Ground-state phase diagram of the Ising model on the compressed body-centred tetragonal lattice

The infinite compressed body-centred tetragonal lattice consists of the integer points (x, y, z) with all three coordinates even or all odd, with metric R² = 2x² + 2y² + z². Each site has a spin σ = ±1, and H = Σ J σᵢσⱼ, counting each pair once, with couplings labelled by symmetry class.

class | R² | example | pairs per site
1 | 4 | (0,0,0) to (0,0,2) | 1
2 | 5 | (0,0,0) to (1,1,1) | 4
3 | 8 | (0,0,0) to (2,0,0) | 2
6 | 16 | (0,0,0) to (2,2,0), Δz = 0 | 2

Bound the ground-state energy per site, E₀, for all real J₁, J₂, J₃ and J₆.

With spatial averages C = ⟨σᵢσⱼ⟩, the energy per site is E = J₁C₁ + 4J₂C₂ + 2J₃C₃ + 2J₆C₆. An inequality that holds in every state of a small cluster can be averaged over all the cluster's symmetry images. That makes it a linear constraint on these moments in any configuration, periodic or not. Below, a, b, c, … are the values on a cluster's sites, in order, and brackets give the classes of their pairs.

On the triangle a (0,0,0), b (2,2,0), c (1,1,1) [ac, bc in class 2; ab in 6], ⟨(a+b−c)²⟩ = 3 − 4C₂ + 2C₆ ≥ 1, as the sum is odd, so L₁ = 1 − 2C₂ + C₆ ≥ 0.
On the triangle a (0,0,0), b (2,0,0), c (1,1,1) [ac, bc in 2; ab in 3], (a+b−c)² ≥ 1 gives L₂ = 1 − 2C₂ + C₃ ≥ 0.
On (0,0,0), (2,0,0), (0,2,0) [ab, ac in 3; bc in 6], (b+c−a)² ≥ 1 gives L₃ = 1 − 2C₃ + C₆ ≥ 0.
On the sites of L₁, (a+b+c)² ≥ 1 gives L₄ = 1 + 2C₂ + C₆ ≥ 0.
On the sites of L₂, (a+b+c)² ≥ 1 gives L₅ = 1 + 2C₂ + C₃ ≥ 0.
On (0,0,0), (1,1,1), (0,0,2) [ac in 1; ab, bc in 2], (a−b+c)² ≥ 1 gives L₆ = 1 + C₁ − 2C₂ ≥ 0.
On the sites of L₆, (a+b+c)² ≥ 1 gives L₇ = 1 + C₁ + 2C₂ ≥ 0.
On a (0,0,0), b (2,0,0), c (0,2,0), d (2,2,0), e (1,1,1) [ae, be, ce, de in 2; ab, ac, bd, cd in 3; ad, bc in 6], ⟨(a+b+c+d−e)²⟩ = 5 − 8C₂ + 8C₃ + 4C₆ ≥ 1, so L₈ = 1 − 2C₂ + 2C₃ + C₆ ≥ 0.
On the sites of L₈, ⟨(a+b+c+d+e)²⟩ = 5 + 8C₂ + 8C₃ + 4C₆ ≥ 1, so L₉ = 1 + 2C₂ + 2C₃ + C₆ ≥ 0.
On a (1,1,−1), b (0,0,0), c (2,0,0), d (0,2,0), e (1,1,1) [ae in 1; ab, ac, ad, be, ce, de in 2; bc, bd in 3; cd in 6], ⟨(b+c+d−a−e)²⟩ = 5 + 2C₁ − 12C₂ + 4C₃ + 2C₆ ≥ 1, so L₁₀ = 2 + C₁ − 6C₂ + 2C₃ + C₆ ≥ 0.
On the sites of L₁₀, ⟨(a+b+c+d+e)²⟩ = 5 + 2C₁ + 12C₂ + 4C₃ + 2C₆ ≥ 1, so L₁₁ = 2 + C₁ + 6C₂ + 2C₃ + C₆ ≥ 0.

These, with the obvious 1 − C₁ ≥ 0 and 1 − C₆ ≥ 0, enclose a polytope with 9 vertices. As E is linear, its least value at a vertex bounds E₀ from below.

vertex | k with Lₖ = 0 | C₁ | C₂ | C₃ | C₆ | E
I | 1, 2, 3, 6, 10 | 1 | 1 | 1 | 1 | J₁ + 4J₂ + 2J₃ + 2J₆
II | 2, 5, 8, 9 | 1 | 0 | −1 | 1 | J₁ − 2J₃ + 2J₆
III | 3, 4, 5, 7, 11 | 1 | −1 | 1 | 1 | J₁ − 4J₂ + 2J₃ + 2J₆
IV | 1, 3, 4, 6, 7, 8, 9, 10, 11 | −1 | 0 | 0 | −1 | −J₁ − 2J₆
V | 1, 2, 8, 10 | 1 | 1/2 | 0 | 0 | J₁ + 2J₂
VI | 1, 3, 4, 8, 9 | 1 | 0 | 0 | −1 | J₁ − 2J₆
VII | 4, 5, 9, 11 | 1 | −1/2 | 0 | 0 | J₁ − 2J₂
VIII | 3, 6, 7 | −1 | 0 | 1 | 1 | 2J₃ + 2J₆ − J₁
IX | 2, 5, 6, 7, 8, 9, 10, 11 | −1 | 0 | −1 | 1 | 2J₆ − J₁ − 2J₃

Periodic structures realize these:
I: σ = +1 everywhere.
II: σ = −1 only where x − y ≡ 0 mod 4 (2-site cell).
III: σ = −1 only where x ≡ 0 mod 2 (2-site cell).
IV: σ = −1 only where x − z ≡ 0 mod 4 (2-site cell).
V: σ = −1 only where x − y ≡ 0, 2 mod 8 (4-site cell).
VI: σ = −1 only where y ≡ 0, 1 mod 4 (4-site cell).
VII: σ = −1 only where 3x − y ≡ 0, 2 mod 8 (4-site cell).
VIII: σ = −1 only where z ≡ 0, 1 mod 4 (4-site cell).
IX: σ = −1 only where x + y + z ≡ 0, 1 mod 4 (4-site cell).

As all 9 are realized, the bound is always exact. A realized vertex is a ground state wherever no adjacent vertex (in brackets) is lower, for example:
VII: J₂ + J₆ ≥ J₃ (II), J₃ + J₆ ≥ J₂ (III), J₂ ≥ J₁ + J₆ (IV), J₂ ≥ J₆ (VI), J₂ + J₆ ≥ J₁ + J₃ (IX).
VIII: J₁ + 2J₂ ≥ 0 (I), J₁ ≥ 2J₂ (III), J₃ + 2J₆ ≤ 0 (IV), J₃ ≤ 0 (IX).
IX: J₁ + 2J₂ + 2J₃ ≥ 0 (I), J₁ ≥ 0 (II), J₁ + 2J₃ ≥ 2J₂ (III), J₃ ≥ 2J₆ (IV), J₁ + J₂ + J₃ ≥ J₆ (V), J₁ + J₃ ≥ J₂ + J₆ (VII), J₃ ≥ 0 (VIII).

The last table starts from the box in which each moment has its own range, and admits the Lₖ by cluster size. It counts the region's vertices and those that a structure realizes. The searches whose results were kept took 0.02 s, with candidate clusters and inequalities already listed.

inequalities | vertices | realized | relative volume
none | 16 | 2 | 6.86
up to 3 sites | 9 | 7 | 1.29
up to 5 sites | 9 | 9 | 1.00